Degenerate orbitals and ferromagnetism on a graph of eight sites and 14 bonds

N electrons have the one-particle Hamiltonian T for each spin, and a repulsion U > 0 on every site. Find the lowest eigenvalue E₀ and all ground states for
  (a) T = (c₁†c₂ + c₁†c₃ − c₁†c₄ + c₂†c₅ − c₂†c₆ − c₃†c₄ + c₃†c₇ − c₄†c₅ − c₄†c₈ − c₅†c₆ + c₅†c₈ + c₆†c₇ − c₆†c₈ − c₇†c₈ + h.c.); N = 2
  (b) T = (−c₁†c₂ + 2c₁†c₃ − c₁†c₄ + c₂†c₅ + c₂†c₆ − 2c₃†c₄ + 2c₃†c₇ + 2c₄†c₅ + c₄†c₈ + c₅†c₆ + 2c₅†c₈ + c₆†c₇ − c₆†c₈ − c₇†c₈ + h.c.) + 6c₃†c₃ + 3c₅†c₅; N = 2
  (c) T = (c₁†c₂ − c₁†c₃ − c₁†c₄ + c₂†c₅ + 2c₂†c₆ + c₃†c₄ + c₃†c₇ + 2c₄†c₅ + 4c₄†c₈ + 2c₅†c₆ + 2c₅†c₈ − c₆†c₇ − c₆†c₈ + c₇†c₈ + h.c.) + 3c₄†c₄ + 3c₆†c₆ + 3c₈†c₈; N = 2
  (d) T = (c₁†c₂ + c₁†c₃ + c₁†c₄ + 2c₂†c₅ + 2c₂†c₆ + c₃†c₄ + c₃†c₇ + 2c₄†c₅ + 4c₄†c₈ + c₅†c₆ + 2c₅†c₈ + c₆†c₇ + c₆†c₈ + c₇†c₈ + h.c.) + 3c₂†c₂ + 3c₄†c₄ + 3c₈†c₈; N = 2

(a) With b = c₁ + c₂, c₁ + c₃ − c₄, c₂ + c₅ − c₆, c₃ + c₇, c₄ − c₅ − c₈, c₆ + c₇ − c₈, Σ b†b has T's hoppings and the diagonal (2, 2, 2, 2, 2, 2, 2, 2). So T = Σ b†b − 2Σ c†c, and as the squares and the repulsion are nonnegative, E₀ ≥ −2N = −4. Equality requires that no site is doubly occupied, and that all electrons are in orbitals that every b annihilates. These are spanned by
  φ₁ = (1, −1, 0, 1, 1, 0, 0, 0)
  φ₂ = (1, −1, −1, 0, 0, −1, 1, 0)
Filling each with spin up reaches the bound. Sites 5 and 7 belong to one orbital each, so in a ground state each orbital has just one electron. Where two orbitals overlap, avoiding double occupancy then makes their spins symmetric (Mielke and Tasaki). Some of the overlaps link φ₁ and φ₂ at site 1, so the ground states are one multiplet of spin 1, at E₀ = −4.

(b) With b = c₁ − c₂, c₁ + 2c₃ − c₄, c₂ + c₅ + c₆, 2c₃ + c₇, c₄ + 2c₅ + c₈, c₆ + c₇ − c₈, Σ b†b has T's hoppings and the diagonal (2, 2, 8, 2, 5, 2, 2, 2). So T = Σ b†b − 2Σ c†c, and E₀ ≥ −2N = −4. The null orbitals are
  φ₁ = (2, 2, −1, 0, 0, −2, 2, 0)
  φ₂ = (−1, −1, 0, −1, 0, 1, 0, 1)
Sites 7 and 8 belong to one orbital each. Some of the overlaps link φ₁ and φ₂ at site 1, so the ground states are one multiplet of spin 1, at E₀ = −4.

(c) With b = c₁ + c₂, c₁ − c₃ − c₄, c₂ + c₅ + 2c₆, c₃ + c₇, 2c₄ + c₅ + 2c₈, c₆ − c₇ − c₈, Σ b†b has T's hoppings and the diagonal (2, 2, 2, 5, 2, 5, 2, 5). So T = Σ b†b − 2Σ c†c, and E₀ ≥ −2N = −4. The null orbitals are
  φ₁ = (0, 0, −1, 1, −2, 1, 1, 0)
  φ₂ = (0, 0, 0, 0, −2, 1, 0, 1)
Sites 7 and 8 belong to one orbital each. Some of the overlaps link φ₁ and φ₂ at site 5, so the ground states are one multiplet of spin 1, at E₀ = −4.

(d) With b = c₁ + c₂, c₁ + c₃ + c₄, 2c₂ + c₅ + c₆, c₃ + c₇, 2c₄ + c₅ + 2c₈, c₆ + c₇ + c₈, Σ b†b has T's hoppings and the diagonal (2, 5, 2, 5, 2, 2, 2, 5). So T = Σ b†b − 2Σ c†c, and E₀ ≥ −2N = −4. The null orbitals are
  φ₁ = (1, −1, 0, −1, 2, 0, 0, 0)
  φ₂ = (0, 0, 1, −1, 0, 0, −1, 1)
Sites 5 and 8 belong to one orbital each. Overlaps link φ₁ and φ₂ at site 4, so the ground states are one multiplet of spin 1, at E₀ = −4.